Si–H stretches of 3-silylthiophene with 3 quanta

In 3-silylthiophene (SMILES [SiH3]c1ccsc1), take 3 Si–H bonds that share their Si atom, namely those of the SiH₃ group, and no other motion. With Δrᵢ a bond's extension and Morse parameters a = (1.46, 1.47, 1.47) Å⁻¹, let xᵢ = aᵢΔrᵢ ∈ ℝ, pᵢ = −i∂/∂xᵢ and yᵢ = 1 − exp(−xᵢ). Masses, angles and B3LYP/def2-SVP force constants, rounded, give in cm⁻¹

H = 36.9p₁² + 37.4(p₂² + p₃²) − 0.84(p₁p₂ + p₁p₃) − 0.79p₂p₃ + 33800y₁² + 32900(y₂² + y₃²) + 670(y₁y₂ + y₁y₃) + 830y₂y₃.

With eigenvalues E₀ ≤ E₁ ≤ … counted by multiplicity, enclose the cluster E₁₀ to E₁₉, in which the bonds share 3 quanta. All claims are about this model, not about experiment.

Bounds, including derived ones and the highest Ritz value, are rounded outwards (lower ones down, upper ones up), and the fraction paid for each cross term is rounded up. Percentages come from the printed numbers.

Uncoupled, the Morse levels are 2233.580(v + ½) − 36.9(v + ½)² for bond 1 and 2218.522(v + ½) − 37.4(v + ½)² for bonds 2, 3. In products of those states the cluster's diagonal energies are 9568.2 for |300⟩; 9701.3 for |210⟩, |201⟩; 9684.3 for |120⟩, |102⟩; 9760.1 for |111⟩; 9517.3 for |030⟩, |003⟩; 9668.8 for |021⟩, |012⟩. Moving one quantum gives elements such as ⟨300|H|210⟩ = −2.2, ⟨210|H|201⟩ = 2.2, ⟨210|H|120⟩ = −2.5, ⟨210|H|111⟩ = −1.8 and ⟨120|H|111⟩ = 3.0; for harmonic bonds 1 and 2 with a single quantum it would be −0.42·29.96 + 335/29.96 = −1.4, where 29.96 is the geometric mean of √(33800/36.9) and √(32900/37.4). The eigenvalues of this block are the usual local-mode estimate, and are not bounds.

To count levels, pay for each cross term out of its two squares (2|ab| ≤ a² + b²). That leaves (0.976, 0.977, 0.977) of the pᵢ² terms and (0.978, 0.976, 0.976) of the yᵢ² terms, so H is at least a sum of Morse oscillators with levels 2182.207(v + ½) − 36.0144(v + ½)² for bond 1 and 2166.386(v + ½) − 36.5398(v + ½)² for bonds 2, 3. It gives E₁₀ ≥ 9290.8, which is 225 too low. But it has just 20 states with at most 3 quanta, and the lowest of the others, |004⟩, proves E₂₀ ≥ 11164.9.

That is 1404 above the highest Ritz value in those 20 products, 9761.02, so Temple's inequality, with that Ritz vector's variance, gives E₁₉ ≥ 9756.10. For the other levels it would divide by spacings inside the cluster. Lehmann's method needs only the outer gap: if (H − λ)(H − 11164.9) is negative on a j-dimensional space, then E_(20−j) > λ. The table gives the distance between Lehmann's and Ritz's bounds before rounding (but with their floating-point margins), for three levels and for the widest in the cluster, which is also given relative to the cluster's spread of 243.

quanta in the basis | functions | E₀ | E₁₀ | E₁₉ | widest | widest/spread | time
≤ 3 | 20 | 0.00098 | 3.1 | 4.8 | 5.4 | 2.2% | 50 ms
≤ 5 | 56 | 7.2×10⁻⁶ | 0.35 | 0.50 | 0.68 | 0.28% | 90 ms
≤ 7 | 120 | 2.5×10⁻⁷ | 0.0047 | 0.0050 | 0.0061 | 0.0025% | 200 ms
≤ 9 | 220 | 2.1×10⁻⁷ | 0.00012 | 8.0×10⁻⁵ | 0.00012 | 4.9×10⁻⁵% | 800 ms

The best enclosures are 3307.58924 ≤ E₀ ≤ 3307.58925 and the following. The last column is the Ritz state's weight on products with all quanta in one bond, uncertified.

level | enclosure | block's eigenvalue | which is | weight
E₁₀ | [9515.90931, 9515.90944] | 9517.19 | too high | 1.00
E₁₁ | [9515.91001, 9515.91014] | 9517.19 | too high | 1.00
E₁₂ | [9566.89088, 9566.89100] | 9568.10 | too high | 1.00
E₁₃ | [9663.60645, 9663.60656] | 9664.67 | too high | 0.0004
E₁₄ | [9671.18751, 9671.18762] | 9672.75 | too high | 0.0004
E₁₅ | [9682.67497, 9682.67508] | 9683.98 | too high | 0.0002
E₁₆ | [9682.80333, 9682.80343] | 9684.07 | too high | 0.0003
E₁₇ | [9698.54054, 9698.54062] | 9699.57 | too high | 4×10⁻⁶
E₁₈ | [9702.41484, 9702.41495] | 9703.70 | too high | 0.0006
E₁₉ | [9759.30890, 9759.30899] | 9760.54 | too high | 2×10⁻⁶

The same calculation encloses the lower clusters. The lowest 3 levels of a cluster span [18.324, 18.325] with 1 quantum, [33.012, 33.013] with 2 and [50.981, 50.982] with 3. So for these Si–H bonds the span provably grows from 1 to 3 quanta.

Gaps and ratios use the printed bounds unless stated. Intermediate decimals and uncertified values are each rounded from full precision.